26 free fermions in a polyomino of 13 squares

· · A · ·
· B C D ·
E F G H I
J K L M ·

A to M are unit squares. Spinless fermions fill the lowest 26 levels λₙ of the continuum −∇² in their union, which has hard walls. Bound each level and the total energy. How evenly do they spread?

Bounds are rounded outwards (lower ones down, upper ones up). Gaps and percentages come from the printed bounds.

With area 13, the Li–Yau bound on the sum is 2π×26²/13 ≥ 326.7. Cutting the region into rectangles, and freeing each side that isn't entirely wall, lowers every level. A rectangle's levels are π² times the sum of (half-waves/length)² along x and y:

piece | size | hard on | levels/π²
A | 1×1 | left, right, top | 1 + (1/2)² = 5/4; too high: 1 + (3/2)² = 13/4
BCD | 3×1 | left, right | (1/3)² + 0 = 1/9; (2/3)² + 0 = 4/9; 1 + 0 = 1; (1/3)² + 1 = 10/9; (2/3)² + 1 = 13/9; (4/3)² + 0 = 16/9; 1 + 1 = 2; too high: (4/3)² + 1 = 25/9
EFGHJKLM | 4×2 | left, bottom | (1/8)² + (1/4)² = 5/64; (3/8)² + (1/4)² = 13/64; (5/8)² + (1/4)² = 29/64; (1/8)² + (3/4)² = 37/64; (3/8)² + (3/4)² = 45/64; (7/8)² + (1/4)² = 53/64; (5/8)² + (3/4)² = 61/64; (7/8)² + (3/4)² = 85/64; (9/8)² + (1/4)² = 85/64; (1/8)² + (5/4)² = 101/64; (3/8)² + (5/4)² = 109/64; (9/8)² + (3/4)² = 117/64; (5/8)² + (5/4)² = 125/64; (11/8)² + (1/4)² = 125/64; (7/8)² + (5/4)² = 149/64; (11/8)² + (3/4)² = 157/64; (13/8)² + (1/4)² = 173/64; too high: (9/8)² + (5/4)² = 181/64
I | 1×1 | right, bottom, top | (1/2)² + 1 = 5/4; too high: (3/2)² + 1 = 13/4

Hard partitions raise every level:

piece | size | levels/π²
A, I | 1×1 | 1 + 1 = 2; too high: 1 + 2² = 5
BCDFGHKLM | 3×3 | (1/3)² + (1/3)² = 2/9; (1/3)² + (2/3)² = 5/9; (2/3)² + (1/3)² = 5/9; (2/3)² + (2/3)² = 8/9; (1/3)² + 1 = 10/9; 1 + (1/3)² = 10/9; (2/3)² + 1 = 13/9; 1 + (2/3)² = 13/9; (1/3)² + (4/3)² = 17/9; (4/3)² + (1/3)² = 17/9; 1 + 1 = 2; (2/3)² + (4/3)² = 20/9; (4/3)² + (2/3)² = 20/9; 1 + (4/3)² = 25/9; (4/3)² + 1 = 25/9; (1/3)² + (5/3)² = 26/9; (5/3)² + (1/3)² = 26/9; (2/3)² + (5/3)² = 29/9; (5/3)² + (2/3)² = 29/9; (4/3)² + (4/3)² = 32/9; 1 + (5/3)² = 34/9; (5/3)² + 1 = 34/9; too high: (1/3)² + 2² = 37/9
EJ | 1×2 | 1 + (1/2)² = 5/4; 1 + 1 = 2; 1 + (3/2)² = 13/4; too high: 2² + (1/2)² = 17/4

Crouzeix–Raviart levels μₙ on triangles of diameter at most h give 1/λₙ ≤ 1/μₙ + (0.1893h)² (Liu). This proves λ₃₀ ≥ 36.7, which lets the Lehmann–Goerisch method turn 29 piecewise polynomial Ritz functions into lower bounds. Level by level, there are four lower bounds and two upper ones:

n | ≥ cut | ≥ enclosing 5×4 box | ≥ Liu | ≥ Lehmann | ≤ Ritz | ≤ partitioned
1 | 0.77 | 1.01 | 1.82 | 1.83184 | 1.83185 | 2.20
2 | 1.09 | 2.19 | 3.87 | 3.89271 | 3.89273 | 5.49
3 | 2.00 | 2.86 | 4.98 | 5.01621 | 5.01623 | 5.49
4 | 4.38 | 4.04 | 6.49 | 6.52110 | 6.52112 | 8.78
5 | 4.47 | 4.16 | 8.41 | 8.46695 | 8.46698 | 10.97
6 | 5.70 | 5.94 | 9.24 | 9.30814 | 9.30817 | 10.97
7 | 6.93 | 6.02 | 10.29 | 10.37305 | 10.37308 | 12.34
8 | 8.17 | 6.93 | 11.82 | 11.90701 | 11.90703 | 14.26
9 | 9.40 | 7.13 | 13.09 | 13.19389 | 13.19391 | 14.26
10 | 9.86 | 8.78 | 13.50 | 13.59086 | 13.59088 | 18.65
11 | 10.96 | 9.10 | 14.90 | 15.01064 | 15.01067 | 18.65
12 | 12.33 | 10.26 | 15.59 | 15.69694 | 15.69697 | 19.74
13 | 12.33 | 10.48 | 17.60 | 17.73843 | 17.73845 | 19.74
14 | 13.10 | 11.44 | 18.58 | 18.74131 | 18.74134 | 19.74
15 | 13.10 | 11.86 | 19.60 | 19.73920 | 19.73921 | 19.74
16 | 14.25 | 12.33 | 19.95 | 20.18857 | 20.18866 | 21.94
17 | 15.57 | 13.42 | 21.18 | 21.37353 | 21.37356 | 21.94
18 | 16.80 | 14.82 | 23.37 | 23.64902 | 23.64911 | 27.42
19 | 17.54 | 15.42 | 23.88 | 24.15616 | 24.15630 | 27.42
20 | 18.04 | 15.81 | 24.86 | 25.12535 | 25.12558 | 28.52
21 | 19.27 | 16.18 | 26.36 | 26.69496 | 26.69517 | 28.52
22 | 19.27 | 16.67 | 27.40 | 27.73189 | 27.73221 | 31.81
23 | 19.73 | 17.00 | 27.69 | 28.04248 | 28.04289 | 31.81
24 | 22.97 | 18.97 | 30.65 | 31.13312 | 31.13406 | 32.08
25 | 24.21 | 19.73 | 30.87 | 31.30073 | 31.30169 | 35.10
26 | 26.67 | 19.76 | 31.51 | 31.93132 | 31.93229 | 37.29

Below, bracketing sums the cut and partitioned columns, and the finer Liu row and the last row sum theirs. The other rows are separate runs. Rows with a polynomial degree use Lehmann–Goerisch and Ritz, on meshes that are plain or graded towards the re-entrant corners. Liu's totals are compared with the last upper bound.

method | size | total ≥ | total ≤ | gap/upper | time
bracketing | 4 and 4 pieces | 328 | 525 | 38% | –
Liu, h = 0.35 | 588 edges | 400.8 | – | 13% | 0.1 s
Liu, h = 0.088 | 9840 edges | 457.5 | – | 1.1% | 2.1 s
degree 2 | 173 functions | no bound, as Ritz value 29 is 37.72 | 485.7 | – | 10 ms
degree 3 | 415 functions | 456.0 | 464.0 | 1.7% | 50 ms
degree 3, graded | 925 functions | 459.6 | 463.2 | 0.78% | 0.1 s
degree 5, graded | 4111 functions | 462.3554 | 462.3602 | 0.0010% | 0.6 s

A uniform gas would have 2.00 particles per unit area. The trial determinant has these densities, uncertified:

   ·    · 1.25    ·    ·
   · 1.84 2.54 1.82    ·
1.80 2.56 2.63 2.53 1.27
1.71 2.17 2.11 1.77    ·